The monomer–dimer gas on the fluorite net with two types of bond

The infinite fluorite net has sites A, B and C in each cell (r₁,r₂,r₃). With a bare letter meaning cell 0, the bonds of type 1 are the translates of A–B, A–B(−1,0,0), B–C and B–C(−1,0,0); those of type 2 are the translates of A–B(0,−1,0), A–B(0,0,−1), B–C(0,−1,0) and B–C(0,0,−1). Dimers cover bonds, no two sharing a site, with activity 2z on type 1 and z on type 2, where z = 1. Bound the pressure p = lim (ln Z)/N per site.

Bounds are rounded outwards (lower ones down, upper ones up). Gaps and percentages come from the printed numbers.

By Heilmann–Lieb the matching polynomial's roots are real, with squares x ≤ 4×11 = 44, as a path continues along bonds of total weight at most 11. So p is the mean of g(x) = ½ ln(1 + x), whose derivatives alternate in sign. By Godsil, ⟨xᵏ⟩ counts closed walks of length 2k on the tree of self-avoiding paths, each outward step weighted by its activity over z.

From A or C, the paths of 1, 2, … steps weigh 6, 62, 270, 2736, 11340, and the closed walks of 2, 4, … steps 6, 6² + 2×2×10 + 2×11 = 98, 6³ + 2×6×62 + 2×2×10² + 2×11² + 270 = 1872, then 38956 and 854496.
From B, the paths of 1, 2, … steps weigh 12, 52, 540, 2216, 22680, and the closed walks of 2, 4, … steps 12, 12² + 4×2×4 + 4×5 = 196, 12³ + 2×12×52 + 4×2×4² + 4×5² + 540 = 3744, then 77912 and 1708992.
With six rings of 4 bonds per cell, of total weight 33, the mean first departs from that on the tree of all non-reversing paths at k = 4: 156088/3 − 8×33/3 = 155824/3.

For k = 0, 1, …, the moments mₖ = ⟨xᵏ⟩ begin 1, 8, 392/3, 2496, 155824/3, 1139328, 77681984/3, 603723520. The means of (44 − x)xᵏ begin 36, 664/3, 9760/3, 173648/3, 3438272/3, 72709312/3.

A Gauss, Radau or Lobatto rule replaces the spectrum by a few weighted nodes with the same moments up to order K, fixing none, one or both ends of x's range as nodes. The others are the roots of a polynomial that is orthogonal under the weight which vanishes at those ends. The rule integrates a Hermite interpolant of g, whose remainder has one sign, so rules with a node at 0 give lower bounds and the others upper bounds.
K = 1: Lobatto gives (9/11) g(0) + (2/11) g(44), so p ≥ 0.346.
   Gauss gives g(8), so p ≤ 1.099.
K = 2: Radau gives (25/49) g(0) + (24/49) g(49/3), so p ≥ 0.698.
   Radau gives (486/511) g(166/27) + (25/511) g(44) ≈ 0.9353 + 0.0931, so p ≤ 1.029.
K = 3: Lobatto gives (871/1830) g(0) + 0.5139 g(1220/83) + (37/3648) g(44) ≈ 0 + 0.7075 + 0.0193, so p ≥ 0.726.
   Gauss, from the roots of 75x² − 1632x + 3256, gives 0.66632 g(2.2220) + 0.33368 g(19.538) ≈ 0.38980 + 0.50424, so p ≤ 0.895.
K = 4: Radau, from the roots of 407x² − 12570x + 78326, gives 0.3951 g(0) + 0.4013 g(8.659) + 0.2036 g(22.23) ≈ 0 + 0.455 + 0.320, so p ≥ 0.775.
   Radau, from the roots of 9581x² − 191771x + 313198, gives 0.6269 g(1.794) + 0.3701 g(18.22) + 0.002969 g(44) ≈ 0.322 + 0.547 + 0.006, so p ≤ 0.875.
K = 5: Lobatto, from the roots of 156599x² − 4595376x + 26593022, gives 0.3843 g(0) + 0.3854 g(7.930) + 0.2297 g(21.42) + 0.0005617 g(44) ≈ 0 + 0.422 + 0.357 + 0.001, so p ≥ 0.780.
   Gauss, from the roots of 46421x³ − 1651560x² + 13674434x − 9458448, gives 0.4964 g(0.7600) + 0.3486 g(11.50) + 0.1550 g(23.32) ≈ 0.1403 + 0.4402 + 0.2473, so p ≤ 0.828.

Gaps are relative to the last row's midpoint, p ≈ 0.794, and K = 9 is skipped.
K | p ≥ | p ≤ | gap/p
6 | 0.789 | 0.822 | 4.2%
7 | 0.790 | 0.805 | 1.9%
8 | 0.7930 | 0.8023 | 1.2%
10 | 0.7937 | 0.7964 | 0.34%
11 | 0.7938 | 0.7949 | 0.14%
These rules and 11 exact moments took 2 s. The Mayer series begins 4 − 98/3 + 416 − 19478/3 ≈ −6105, with growing terms. Over a range of z, K = 8 gives:
z | p ≥ | p ≤
1/4 | 0.42550 | 0.42582
1/2 | 0.5980 | 0.6002
1 | 0.7930 | 0.8023
2 | 1.002 | 1.031
4 | 1.220 | 1.286
10 | 1.516 | 1.665

The covered share of the sites is ρ = ⟨zx/(1 + zx)⟩. Its derivatives in x alternate too, and the rules without the top node are Padé approximants. These are the first few.
ρ ≤ 8z/(1 + 8z) ≤ 0.8889
ρ ≥ 24z/(3 + 49z) ≥ 0.4615
ρ ≤ (600z + 3256z²)/(75 + 1632z + 3256z²) ≤ 0.7770
ρ ≥ (9768z + 142136z²)/(1221 + 37710z + 234978z²) ≥ 0.5545
ρ ≤ (1114104z + 21440408z² + 28375344z³)/(139263 + 4954680z + 41023302z² + 28375344z³) ≤ 0.6837
K = 11 gives 0.5896 ≤ ρ ≤ 0.5943. The Bethe approximation, which ignores rings, gives p ≈ 0.7934, and that lies 0.050% of p below the lower bound.